An acceptor in a cubic valence band without spin–orbit coupling under uniaxial strain

The Luttinger parameters are γ₁ = 1, γ₂ = 0.05 and γ₃ = 0.1. With spin-1 matrices J, in effective atomic units, H = 0.6p² − 0.15Σ_a p_a²J_a² − 0.3Σ_(a<b) p_ap_b(J_aJ_b + J_bJ_a) − 0.25J_z² − 1/r. Enclose E, the lowest level with F_z = L_z + J_z ≡ 1 mod 4 and even parity, in the 3D continuum.

Bounds, including intermediate ones, are rounded outwards (lower ones down, upper ones up); even an exact value may get a small safety margin. Gaps and percentages come from the printed numbers.

The bands' inverse masses are 0.9 and 1.2 along [001], and 0.8 and 1.4 along [111]. At p = 0 the states J_z = 1, 0, −1 have energies −0.25, 0 and −0.25, so the lowest edge is E₀ = −0.25. The kinetic energy is ½p·Gp for a 9×9 matrix G, whose symmetric choice has eigenvalues 0.6 (×3), 0.9 (×2), 1.2 (×3) and 1.8. The momenta commute, so 0.15iε_abc J_c can be added to G_ab for free, which makes them 0.75 (×5), 1.05 (×3) and 2.1.

The kinetic energy is at least 0.3745p², and the sector's lowest Coulomb level has n = 1, so E ≥ −1/(2·0.749·1²) − 0.25 ≥ −0.9176. From above, the trial function e^(−λr) with nℓ, m, spin = 1s, 0, 1 has ⟨H⟩ = 0.5λ² − λ − 0.25, and λ = 1 gives E ≤ −0.75.

To prove E ≥ ε, show that H − ε has no negative eigenvalue. For a share t of the kinetic energy, write H − ε = [t(p² + λ²)/2 − 1/r] + W. The bracket is diagonal in the Sturmians, which are Coulomb functions with the common exponent λ and ⟨1/r⟩ = 1. Its entries are tλn − 1, with n = radial nodes + ℓ + 1, so only the first few are negative. W is a sum of squares ‖Xψ‖². Projecting each Xψ on a few Sturmians can only lower it, and leaves a finite matrix (Bazley–Fox).

Take t = 0.74, λ = 1.25 and ε = −0.8282, so that W = ½p·(G − 0.74)p + diag(0.000075, 0.250075, 0.000075). Drop the last term, which is positive. Let c₁ to c₇ be ψ's coefficients on (nℓ, m, spin) = (1s, 0, 1), (2s, 0, 1), (3s, 0, 1), (3d, 2, −1), (3d, 1, 0), (3d, 0, 1), (3d, −2, −1). The bracket is nonnegative on all others, and on these it gives
  −0.075c₁² + 0.85c₂² + 1.775c₃² + 1.775c₄² + 1.775c₅² + 1.775c₆² + 1.775c₇².
Projected on n ≤ 2, the term in p·(G − t)p adds
  0.1219(c₁ − (√3/3)c₃ + (15/13)c₄ − (10√2/13)c₅ + (5√6/39)c₆ − (5/13)c₇)²
  + 0.1252(c₄ − 0.3664c₅ + 0.5642c₆ + 0.4319c₇)²
  + 0.03270(c₅ + 1.237c₆ − 0.9533c₇)²
  + 0.02929(c₆ − 0.5289c₇)²
  + 0.02070(c₇)².
The sum has the diagonal 0.0469, 0.850, 1.82, 2.06, 1.97, 1.91, 1.87. Eliminating c₇ down to c₁ gives the pivots 1.87, 1.91, 1.97, 2.04, 1.81, 0.850, 0.026. With no negative pivots, E ≥ −0.8282.

Now every square is projected on n ≤ N + 1 and ℓ ≤ max ℓ + 1. The upper bound is Rayleigh–Ritz's on n ≤ N, with its own λ, and both are checked in interval arithmetic.
N | max ℓ | functions | λ | t | lower | upper | gap/binding | seconds, given λ
1 | 0 | 1 | 1.2 | 0.74 | −0.801 | −0.750 | 0.098 | 0.2
2 | 1 | 2 | 1.2 | 0.74 | −0.785 | −0.750 | 0.067 | 0.2
3 | 2 | 7 | 1.2 | 0.73 | −0.7781 | −0.7698 | 0.016 | 0.2
5 | 4 | 24 | 1.2 | 0.72 | −0.7740 | −0.77122 | 0.0053 | 0.2
7 | 5 | 48 | 1.2 | 0.72 | −0.7727 | −0.77150 | 0.0023 | 0.2
10 | 6 | 124 | 1.2 | 0.72 | −0.77202 | −0.771544 | 9.1e-4 | 0.3
14 | 7 | 212 | 1.2 | 0.72 | −0.77176 | −0.771558 | 3.9e-4 | 0.4
20 | 8 | 500 | 1.2 | 0.72 | −0.771635 | −0.771561 | 1.4e-4 | 1
24 | 9 | 640 | 1.2 | 0.72 | −0.771606 | −0.771561 | 8.6e-5 | 2
The binding energy obeys 0.521561 ≤ E₀ − E ≤ 0.521606, and relative gaps use its lower end. The earlier lower bounds fall short of the best upper one by 28% (G's least eigenvalue) and 11% (the worked projection).

Keeping only the lowest angular momenta, at N = 14 and the same λ, with t searched afresh:
max ℓ | its weight in ψ at N = 24 (uncertified) | lower | upper
0 | 0.9839 | −0.7764 | −0.749
2 | 0.0160 | −0.77178 | −0.77140
4 | 8.0e-5 | −0.77176 | −0.771555

The best Ritz function's moments (uncertified), with the first trial's in brackets, are ⟨1/r⟩ ≈ 1.05 (1.00), ⟨r⟩ ≈ 1.44 (1.50), ⟨p²⟩ ≈ 1.13 (1.00), ⟨J_z⟩ ≈ 0.974 (1.00) and ⟨J_z²⟩ ≈ 0.995 (1.00).

Varying the coefficient of J_z²:
coefficient of J_z² | E₀ | binding at least | at most
0 | 0 | 0.52317 | 0.52329
−0.125 | −0.125 | 0.52226 | 0.52238
−0.25 | −0.25 | 0.52156 | 0.52161
−0.5 | −0.5 | 0.52051 | 0.52063
−1 | −1 | 0.51920 | 0.51932

The sector's lowest level of H + gJ_z² is concave in g, and its slope is the mean ⟨J_z²⟩. So the chords between lower bounds at ±g and E ≤ −0.771561 enclose that mean.
g | lower at g | lower at −g | mean ≥ | ≤
0.07 | −0.701981 | −0.841274 | 0.9940 | 0.9959
0.007 | −0.764642 | −0.778570 | 0.988 | 1.002
0.0008 | −0.770810 | −0.772402 | 0.93 | 1.06